Gap of a frustration-free condensate with 4 modes

N bosons with annihilators a, b, c, d have the Hamiltonian H/N, where H = 2B₁†B₁ + 3B₂†B₂ + 2B₃†B₃ + 3B₄†B₄ and
B₁ = a² − bc
B₂ = ab − c²
B₃ = ad − bd
B₄ = ad − cd
Bound the least nonzero level Δ as N → ∞.

All bounds are rounded outwards (lower ones down, upper ones up). The percentage width comes from the printed bounds.

H is a sum of positive terms hᵢⱼ, one for each pair of particles. On monomials in the creation operators it acts by differentiation, and is an integer matrix. It conserves n(d). Two particles: H = [[4,−2], [−4,2]] on a²,bc; H = [[3,−6], [−3,6]] on ab,c²; H = [[5,−2,−3], [−2,2,0], [−3,0,3]] on ad,bd,cd; and H = 0 on any other pair. So a pair term has norm 9.

Upper bounds. A condensate φ on which every B vanishes has zero energy. Move one boson to an eigenvector of the weighted sum of ∇B∇Bᵀ/|φ|². That state is an eigenstate of H/N up to an error of order 1/√N, so each nonzero eigenvalue x is at least Δ. A search for condensates with low x gave these examples. By amplitudes a:b:c:d,
0:1:0:0 has [[3,0,0,0], [0,0,0,0], [0,0,2,0], [0,0,0,2]], x(x − 2)²(x − 3) = 0, so Δ ≤ 2.
0:0:0:1 has [[5,−2,−3,0], [−2,2,0,0], [−3,0,3,0], [0,0,0,0]], x²(x² − 10x + 18) = 0, so Δ ≤ 5 − √7 ≤ 2.355.
1:1:1:0 has [[11,−1,−10,0], [−1,5,−4,0], [−10,−4,14,0], [0,0,0,0]]/3, x²(x² − 10x + 18) = 0, so Δ ≤ 5 − √7 ≤ 2.355.
6:6:6:1 has [[401,−38,−363,0], [−38,182,−144,0], [−363,−144,507,0], [0,0,0,0]]/109, x²(11881x² − 118810x + 214614) = 0, so Δ ≤ 2.367.
1:1:1:1 has [[16,−3,−13,0], [−3,7,−4,0], [−13,−4,17,0], [0,0,0,0]]/4, x²(16x² − 160x + 309) = 0, so Δ ≤ (20 − √91)/4 ≤ 2.616.
1:1:1:2 has [[31,−9,−22,0], [−9,13,−4,0], [−22,−4,26,0], [0,0,0,0]]/7, x²(7x² − 70x + 138) = 0, so Δ ≤ (35 − √259)/7 ≤ 2.701.

Lower bounds. H² sums products of pair terms that coincide (≥ 0), share one particle (T) or are disjoint (R ≥ 0). If T + tR ≥ κH for n particles and some fixed t, averaging over the n-subsets of N particles gives T + tR(n − 3)/(N − 3) ≥ κH(N − 2)/(n − 2). For large N the left side is at most H², so Δ ≥ κ/(n − 2). For n = 3, κ is the least generalized eigenvalue away from the zero mode. On the classes of connected states on which H acts, leaving out repeated spectra:
a³,abc,c³: H = [[12,−2,0], [−12,5,−18], [0,−3,18]], T = [[96,−22,36], [−132,64,−252], [36,−42,216]], κ² − 20κ + 90 = 0, κ = 10 − √10
a²b,ac²,b²c: H = [[10,−6,−4], [−6,6,0], [−4,0,4]], T = [[74,−42,−32], [−42,18,24], [−32,24,8]], κ² − 5κ − 18 = 0, κ = (5 − √97)/2
a²d,abd,acd,b²d,bcd,c²d: H = [[14,−2,−3,0,−2,0], [−4,10,0,−4,−3,−6], [−6,0,8,0,−2,−6], [0,−2,0,4,0,0], [−4,−3,−2,0,7,0], [0,−3,−3,0,0,12]], T = [[130,−28,−38,8,−18,30], [−56,70,30,−28,−19,−78], [−76,30,48,0,−4,−72], [8,−14,0,8,0,12], [−36,−19,−4,0,32,18], [30,−39,−36,12,9,90]], (5κ − 18)(71κ⁴ − 1508κ³ + 9209κ² − 14004κ − 6084) = 0, κ = −0.3495
ad²,bd²,cd²: H = [[10,−4,−6], [−4,4,0], [−6,0,6]], T = [[76,−28,−48], [−28,16,12], [−48,12,36]], κ² − 10κ + 18 = 0, κ = 5 − √7
That proves nothing.
For n = 4, t = 1, κ is the least generalized eigenvalue away from the zero mode. On the classes of connected states on which H acts:
a⁴,a²bc,ab³,ac³,b²c²: H = [[24,−2,0,0,0], [−24,12,0,−18,−8], [0,0,9,0,−6], [0,−6,0,18,0], [0,−4,−9,0,14]], T + R = [[480,−60,0,36,16], [−720,242,72,−378,−160], [0,24,54,0,−84], [144,−126,0,270,48], [96,−80,−126,72,180]], κ⁴ − 47κ³ + 664κ² − 2340κ − 6480 = 0, κ = −1.768
a³b,a²c²,ab²c,bc³: H = [[21,−6,−4,0], [−9,10,0,−6], [−12,0,10,−18], [0,−4,−6,24]], T + R = [[390,−132,−100,108], [−198,100,72,−168], [−300,144,178,−450], [108,−112,−150,510]], 5κ³ − 211κ² + 2330κ − 4392 = 0, κ = 2.362
a³c,a²b²,abc²,b³c,c⁴: H = [[12,0,−4,0,0], [0,16,−6,−6,0], [−12,−12,13,0,−36], [0,−4,0,6,0], [0,0,−3,0,36]], T + R = [[120,48,−76,0,144], [72,220,−120,−96,216], [−228,−240,292,72,−1440], [0,−64,24,24,0], [36,36,−120,0,1080]], κ⁴ − 53κ³ + 754κ² − 2340κ − 6480 = 0, κ = −1.710
the 10 states connected to a³d: κ = 0.4776
a²d²,abd²,acd²,b²d²,bcd²,c²d²: H = [[24,−4,−6,0,−2,0], [−8,17,0,−8,−6,−6], [−12,0,16,0,−4,−12], [0,−4,0,8,0,0], [−4,−6,−4,0,12,0], [0,−3,−6,0,0,18]], T + R = [[512,−124,−184,32,−12,96], [−248,288,96,−144,−110,−156], [−368,96,304,0,−60,−312], [32,−72,0,64,12,24], [−24,−110,−60,24,140,60], [96,−78,−156,24,30,288]], (5κ − 68)(12κ⁴ − 625κ³ + 10442κ² − 64416κ + 113072) = 0, κ = 2.883
ad³,bd³,cd³: H = [[15,−6,−9], [−6,6,0], [−9,0,9]], T + R = [[228,−84,−144], [−84,48,36], [−144,36,108]], κ² − 20κ + 72 = 0, κ = 10 − 2√7
That proves nothing.

Lower bounds on Δ as n grows. Knabe's version uses only the n-particle gap ε and the pair term's norm, and the other columns are κ/(n − 2):
n | largest matrix | gap ε of H ≥ | Knabe (ε − 9)/(n − 2) | t = 0 | t = 1 | t = 100 | seconds
3 | 6 | 3.542 | none | fails (≈ −2.4) | fails (≈ −2.4) | fails (≈ −2.4) | 0.03
4 | 10 | 4.924 | none | fails (≈ −1.4) | fails (≈ −0.88) | 0.452 | 0.04
5 | 15 | 6.314 | none | fails (≈ −0.88) | fails (≈ −0.22) | 1.18 | 0.04
7 | 28 | 9.104 | 0.0208 | fails (≈ −0.31) | 0.444 | 1.78 | 0.08
10 | 55 | 14.69 | 0.711 | 0.0486 | 0.990 | 1.975 | 0.1
15 | 120 | 25.42 | 1.26 | 0.284 | 1.46 | 1.9928 | 0.4
25 | 325 | 45.79 | 1.59 | 0.436 | 1.72 | 1.9962 | 2

So 1.9962 ≤ Δ ≤ 2, a width of 0.19% of the upper bound. A worst state (uncertified) at n = 25, t = 100 has mean composition ≈0:96:4:≈0%, against 0:100:0:0% for the best condensate above.